Ground state of a quantum graph with two independent loops and eight Dirichlet ends

The wires are AB, AC, BD, BE, CF, CL, DI, EG, FH, GJ, HI, IK, KL, AO, DO, EO, FO, GO, HO, KO, LO of length 1. On each, the Hamiltonian is −d²/dx². At an end marked O, ψ = 0. At the vertices A to L, ψ is continuous and its outgoing slopes add up to zero. Bound the lowest level λ₁.

Bounds are rounded outwards (lower ones down, upper ones up), and the tabulated energies are rounded up. Gaps come from the printed bounds.

The total length is 21, and cutting GJ would isolate a part from O, so rearrangement onto an interval with one free end gives λ₁ ≥ π²/1764 ≥ 0.00559.

The torsion function w solves −w″ = 1. Its vertex values, named after the vertices, obey Σ(own − neighbour's)/ℓ = Σℓ/2, summed over a vertex's wires, of lengths ℓ:

6A − 2B − 2C = 3
−2A + 6B − 2D − 2E = 3
−2A + 6C − 2F − 2L = 3
−2B + 6D − 2I = 3
−2B + 6E − 2G = 3
−2C + 6F − 2H = 3
−2E + 6G − 2J = 3
−2F + 6H − 2I = 3
−2D − 2H + 6I − 2K = 3
−2G + 2J = 1
−2I + 6K − 2L = 3
−2C − 2K + 6L = 3

So (A, B, C, D, E, F, G, H, I, J, K, L) = (412, 490, 476, 412, 376, 373, 368, 373, 476, 458, 373, 373)/180.

wire | ℓ | w, with x from the first end | maximum | ∫w | ∫w²
AB | 1 | 103/45 + 14x/15 − x²/2 | 2.7244 at x = 14/15 | 2.589 | 6.719
AC | 1 | 103/45 + 77x/90 − x²/2 | 2.655 at x = 77/90 | 51/20 | 6.514
BD | 1 | 49/18 + x/15 − x²/2 | 2.7244 at x = 1/15 | 2.589 | 6.719
BE | 1 | 49/18 − 2x/15 − x²/2 | 49/18 at B | 112/45 | 6.229
CF | 1 | 119/45 − 13x/180 − x²/2 | 119/45 at C | 2.442 | 5.990
CL | 1 | 119/45 − 13x/180 − x²/2 | 119/45 at C | 2.442 | 5.990
DI | 1 | 103/45 + 77x/90 − x²/2 | 2.655 at x = 77/90 | 51/20 | 6.514
EG | 1 | 94/45 + 41x/90 − x²/2 | 2.193 at x = 41/90 | 43/20 | 4.624
FH | 1 | 373/180 + x/2 − x²/2 | 2.197 at x = 1/2 | 97/45 | 4.648
GJ | 1 | 92/45 + x − x²/2 | 2.544 at J | 107/45 | 5.676
HI | 1 | 373/180 + 193x/180 − x²/2 | 119/45 at I | 2.442 | 5.990
IK | 1 | 119/45 − 13x/180 − x²/2 | 119/45 at I | 2.442 | 5.990
KL | 1 | 373/180 + x/2 − x²/2 | 2.197 at x = 1/2 | 97/45 | 4.648
AO | 1 | 103/45 − 161x/90 − x²/2 | 103/45 at A | 1.228 | 1.945
DO | 1 | 103/45 − 161x/90 − x²/2 | 103/45 at D | 1.228 | 1.945
EO | 1 | 94/45 − 143x/90 − x²/2 | 94/45 at E | 1.128 | 1.637
FO | 1 | 373/180 − 283x/180 − x²/2 | 2.072 at F | 1.119 | 1.612
GO | 1 | 92/45 − 139x/90 − x²/2 | 92/45 at G | 1.106 | 1.572
HO | 1 | 373/180 − 283x/180 − x²/2 | 2.072 at H | 1.119 | 1.612
KO | 1 | 373/180 − 283x/180 − x²/2 | 2.072 at K | 1.119 | 1.612
LO | 1 | 373/180 − 283x/180 − x²/2 | 2.072 at L | 1.119 | 1.612

For a positive function, the least value of −w″/w is a lower bound (Barta), so λ₁ ≥ 1/max w ≥ 0.3670. As a trial state, w gives λ₁ ≤ ∫w/∫w² ≈ 40.54/89.80, at most 0.4515.

Grounding one more vertex (ψ = 0 there) gives a lowest level of at most λ₂. The new torsion function peaks at 2.333 for A, 53/25 for B, 2.438 for C, 2.333 for D, 2.455 for E, 2.495 for F, 2.574 for G, 2.495 for H, 2.438 for I, 2.616 for J, 2.495 for K and 2.495 for L. With B grounded it has A = 6/5, C = 21/10, D = 6/5, E = 1, F = 9/5, G = 3/2, H = 9/5, I = 21/10, J = 2, K = 9/5, L = 9/5 and peaks on CF, on CL, on HI and on IK, so Barta gives λ₂ ≥ 0.471.

With more digits, the energy of w is 40.5389/89.8036 ≈ 0.451417, and its variance is 21/89.8036 − 0.451417² ≈ 0.03007. Temple's bound is 0.451417 − 0.03007/(0.471 − 0.451417), which leaves nothing. Each further step solves −v″ = w and replaces w by v. The table gives its energy and variance, and Temple's bound both with λ₂ ≥ 0.471 and with λ₂ ≥ 0.664, which an exact count of levels proves.

step | upper | variance | lower, with 0.471 | with 0.664 | smaller gap/upper | time so far
1 | 0.4515 | 0.03007 | no bound | 0.3099 | 31% | <1 ms
2 | 0.447816 | 0.00018632 | 0.43977 | 0.44695 | 0.19% | 3 ms
3 | 0.4476692 | 1.75×10⁻⁵ | 0.446919 | 0.447588 | 0.018% | 5 ms
4 | 0.447645 | 3.42×10⁻⁶ | 0.447498 | 0.447629 | 0.0036% | 7 ms